14 spin-polarized electrons on Haldane's sphere at 2l = 26 with V₃ repulsion

N = 14 spin-polarized electrons share the 27 orbitals of one Landau level on a sphere, a finite shell with l = 13. That is one flux quantum above the value 2l = 2 N − 3 of the Moore–Read ν = 1/2 state. With n_m the number of pairs of angular momentum 2l − m (m odd), and Haldane's pseudopotentials V_m as coefficients,
H = n₃.
Bound the ground-state energy E.

Bounds are rounded outwards (lower ones down, upper ones up), and the certificate's constant down. Gaps come from the printed numbers.

The 13 numbers n_m ≥ 0 sum to 91. Spread evenly over the pair states they give 12.19, the mean energy of all 2.0×10⁷ states. The occupations 111100000000001111111111000 of the L_z orbitals give E ≤ 8.68. An unrestricted determinant (0.2 s) gives E ≤ 8.44. The best vector in 381,676 occupation states (100 s) gives E ≤ 7.09. Gaps to the best upper bound are given as shares of the 5.10 gained below that mean.

Minimizing ⟨H⟩ over mean n_m, under conditions that every state obeys, bounds E from below. The rank-k density multipole has the square G_k = 14 + 2 Σ R_k(m) n_m ≥ 0, where the 6j symbol in R_k(m) = 27(−1)^m{13 13 26−m; 13 13 k} makes it a polynomial in x = (26 − m)(27 − m)/364 − 1: R₁ = x, R₂ = (1092 x² + 3 x − 364)/725. The 13 holes form h_m = n_m − (1/27) w_m ≥ 0 pairs in a channel of w_m states, so n₁ ≥ 17/9, n₃ ≥ 47/27, n₅ ≥ 43/27 and so on.
The G_k with k ≤ 20 leave the bound at the trivial 0.
Each row gives the bound, and the multipole that its minimum violates most, both from unrounded n_m.
conditions | E ≥ | gap | worst multipole | time
G_k, k ≤ 20 | 0.00 | 139% | all ≥ 0 | 9 ms
all G_k, holes | 1.74 | 105% | all ≥ 0 | 30 ms

A rounded certificate for the full linear program subtracts
h₃
from H, leaving the constant 1.7407 and pair energies ≥ 0.0000. So E ≥ 0 + 1.7407 ≥ 1.74. The best trial state's excess of 5.35 over that sits, by unrounded values, in h₃ (100%).

For cubic O, O†O + OO† has no three-body part, so it constrains the n_m too. Its positivity for O = a†a†a† (T1: 35 blocks up to 5×5, 80 ms) gives 4.48 (gap 51%). Adding O = a†a†a (T2: 39 blocks up to 13×13, 0.2 s) gives 5.61 (gap 29%). In all, 5.61 ≤ E ≤ 7.09, with the lower bound from the run with T2, whose own certificate isn't printed.

The mean n_m for m ≤ 19 at each optimum, and the structure factor from all the unrounded n_m (uncertified):
m | x | spread evenly | linear program | + T1, T2 | best trial
1 | 0.79 | 13.22 | 12.43 | 11.73 | 11.97
3 | 0.52 | 12.19 | 1.74 | 5.61 | 7.09
5 | 0.27 | 11.15 | 17.03 | 16.89 | 15.04
7 | 0.04 | 10.11 | 12.93 | 9.54 | 9.16
9 | −0.16 | 9.07 | 20.33 | 13.14 | 12.16
11 | −0.34 | 8.04 | 3.45 | 8.62 | 8.63
13 | −0.50 | 7.00 | 3.55 | 5.00 | 6.26
15 | −0.64 | 5.96 | 4.84 | 5.53 | 6.25
17 | −0.75 | 4.93 | 1.40 | 4.49 | 4.81
19 | −0.85 | 3.89 | 0.56 | 3.22 | 3.50
G_k/14 for k = 1, …, 12, linear program: 0, 0, 0, 2.70, 0, 0, 0, 0.55, 0.48, 0.63, 1.73, 1.23.
+ T1, T2: 0.01, 0.09, 0.45, 1.40, 0.53, 0.38, 0.26, 0.28, 0.44, 0.98, 1.28, 0.72.
Best trial: 0.02, 0.18, 0.66, 1.01, 0.57, 0.42, 0.33, 0.33, 0.47, 0.85, 1.10, 0.69.

Adding ⟨H⟩ ≤ 7.09 and extremizing each quantity proves that every ground state has 10.21 ≤ ⟨n₁⟩ ≤ 14.10, 3.06 ≤ ⟨G₁₁⟩ ≤ 23.12 and G₁ ≤ 6.87. As L(L + 1) = 182 G₁, its angular momentum is L ≤ 34, out of a possible 91.